Certifying the spin gap of a C₁₂H₁₂ hydrocarbon with one square in the Hubbard model

The molecule is C₁₂H₁₂, with the SMILES C=CC=C1C(=C)C(=C)C1=CC=C. Its 12 carbons, numbered in that order, have one π orbital each, and the 12 bonds are 1–2–3–4–5–6, 7–8, 9–10–11–12, 4–9, 5–7 and 7–9. The Hamiltonian is H = −t Σ hᵢⱼ + U Σ nᵢ↑nᵢ↓, where hᵢⱼ = Σσ (c†ᵢσ cⱼσ + h.c.) hops along a bond. Here t = 1 and U = 1.5, so energies are in units of t.

For 12 π electrons in this finite lattice model, E(S) is the lowest energy with total spin S. Which spin lies lowest, and by how much?

Bounds are rounded outwards (lower ones down, upper ones up). Gaps and percentages come from the rounded numbers.

The Hückel levels are ±2.4583, ±1.5662, ±1.4673, ±0.8364, ±0.7567 and ±0.2797, so 12 free electrons close a shell below a gap of 0.5594. Atom by atom, the frontier orbitals are (0.41, 0.11, −0.38, −0.22, 0.10, 0.34, −0.10, −0.34, 0.22, 0.38, −0.11, −0.41) at −0.2797 and (0.41, −0.11, −0.38, 0.22, 0.10, −0.34, 0.10, −0.34, 0.22, −0.38, −0.11, 0.41) at 0.2797. Atoms 1, 3, 5, 8, 9 and 11 form one sublattice, against six in the other, so Lieb's theorem gives S = 0, but not the size of the gap. The table has the first four of the seven possible spins.

S | multiplets | free electrons | E(S) ≤ (Lanczos vector)
0 | 226,512 | −14.73 | −10.824
1 | 382,239 | −14.17 | −10.407
2 | 196,625 | −12.66 | −9.318
3 | 44,044 | −10.98 | −8.140

The trial states suggest Δ = E(1) − E(0) ≈ 0.417, but a positive lower bound on Δ needs a lower bound on E(1) above −10.824. We minimize ⟨H⟩ over moments for which ⟨A†B⟩ is a positive semidefinite matrix, and verify the dual solution in interval arithmetic. The sector enters as ⟨A†Z⟩ = 0 for Z = Σnᵢ − 12 and the total Sᶻ − S and S⁺, which annihilate a multiplet's top state. Moments are averaged over particle–hole conjugation and the symmetry (1↔12, 2↔11, 3↔10, 4↔9, 5↔7, 6↔8). Rung 0 draws A and B from 1, cᵢσ, nᵢ, nᵢ↑nᵢ↓, cᵢ↑cᵢ↓ and the spins Sᵢ, and each later rung adds a family, all together with adjoints, spin-rotated images and i ↔ j.

rung | added | moments | seconds | E(0) ≥ | E(1) ≥ | Δ ≥ | Δ ≤
0 | – | 171 and 294 | 0.3 | −14.730 | −14.171 | −3.347 | 4.323
1 | nᵢ↓cᵢ↑ on the 12 atoms | 222 and 396 | 0.3 | −11.182 | −10.792 | 0.032 | 0.775
2 | Sᶻᵢcⱼ↑ + S⁻ᵢcⱼ↓ on the 12 bonds | 405 and 781 | 1.4 | −10.985 | −10.584 | 0.240 | 0.578
3 | Sᶻᵢcₖ↑ + S⁻ᵢcₖ↓ on the 14 pairs i, k two bonds apart | 773 and 1541 | 5.6 | −10.908 | −10.539 | 0.285 | 0.501
4 | c†ᵢσ cⱼσ′ and cᵢσ cⱼσ′ on the 12 bonds | 995 and 2028 | 10 | −10.904 | −10.528 | 0.296 | 0.497
5 | nᵢcⱼ↑ on the 12 bonds | 1374 and 2820 | 29 | −10.898 | −10.505 | 0.319 | 0.491
6 | c†ⱼ↓cᵢ↑cᵢ↓ on the 12 bonds | 1853 and 3811 | 57 | −10.871 | −10.466 | 0.358 | 0.464

Rung 1 is the first to prove Δ > 0, and the last bracket is 25% as wide as the expected gap. For the other spins, rung 1 without the condition on S⁺ gives E(S) ≥ −9.798 for all S ≥ 2. So the ground state is a singlet, and these bounds put every other spin at least 0.358 higher. The differences of each rung's two lower bounds, 0.390, 0.401, 0.369, 0.376, 0.393 and 0.405 from rung 1 on, are only estimates. At rung 4, a rotation-invariant mixture with only ⟨S²⟩ ≥ 2 has 995 moments and gives E(1) ≥ −10.900, a loss of 0.372. Keeping Sᶻ = 1 but dropping the condition on S⁺ gives −10.529, a loss of 0.001.

Some uncertified moments at rung 6, beside the symmetry-averaged trial states', are:

moment | S = 0, optimum | S = 0, trial | S = 1, optimum | S = 1, trial
⟨Sᶻ₁⟩ | 0.000 | 0.000 | 0.202 | 0.211
⟨Sᶻ₂⟩ | 0.000 | 0.000 | −0.022 | −0.030
⟨Sᶻ₃⟩ | 0.000 | 0.000 | 0.157 | 0.170
⟨Sᶻ₄⟩ | 0.000 | 0.000 | 0.035 | 0.031
⟨Sᶻ₅⟩ | 0.000 | 0.000 | −0.007 | −0.014
⟨Sᶻ₆⟩ | 0.000 | 0.000 | 0.134 | 0.131
⟨h₁₂⟩ | 1.611 | 1.634 | 1.419 | 1.430
⟨h₂₃⟩ | 0.984 | 0.961 | 1.162 | 1.166
⟨h₃₄⟩ | 1.382 | 1.413 | 1.064 | 1.045
⟨h₄₅⟩ | 0.736 | 0.718 | 0.816 | 0.811
⟨h₄₉⟩ | 0.808 | 0.788 | 0.992 | 1.025
⟨h₅₆⟩ | 1.591 | 1.616 | 1.468 | 1.495
⟨h₅₇⟩ | 0.688 | 0.668 | 0.718 | 0.700
electrons per orbital at −0.7567 | 1.932 | 1.935 | 1.891 | 1.918
electrons per orbital at −0.2797 | 1.812 | 1.876 | 1.070 | 1.028
electrons per orbital at 0.2797 | 0.188 | 0.124 | 0.930 | 0.972
electrons per orbital at 0.7567 | 0.068 | 0.065 | 0.109 | 0.082

For other values of U the first rungs give these lower bounds on Δ.

U | E(0) ≤ | E(1) ≤ | difference | rung 1 | rung 2 | rung 3 | rung 4
1 | −11.994 | −11.539 | 0.455 | 0.246 | 0.354 | 0.383 | 0.389
2 | −9.781 | −9.399 | 0.382 | −0.174 | 0.133 | 0.195 | 0.208
4 | −6.733 | −6.460 | 0.273 | −0.723 | −0.165 | −0.028 | −0.017
8 | −3.877 | −3.725 | 0.152 | −0.873 | −0.287 | −0.088 | −0.086
16 | −2.027 | −1.952 | 0.075 | −0.610 | −0.204 | −0.044 | −0.044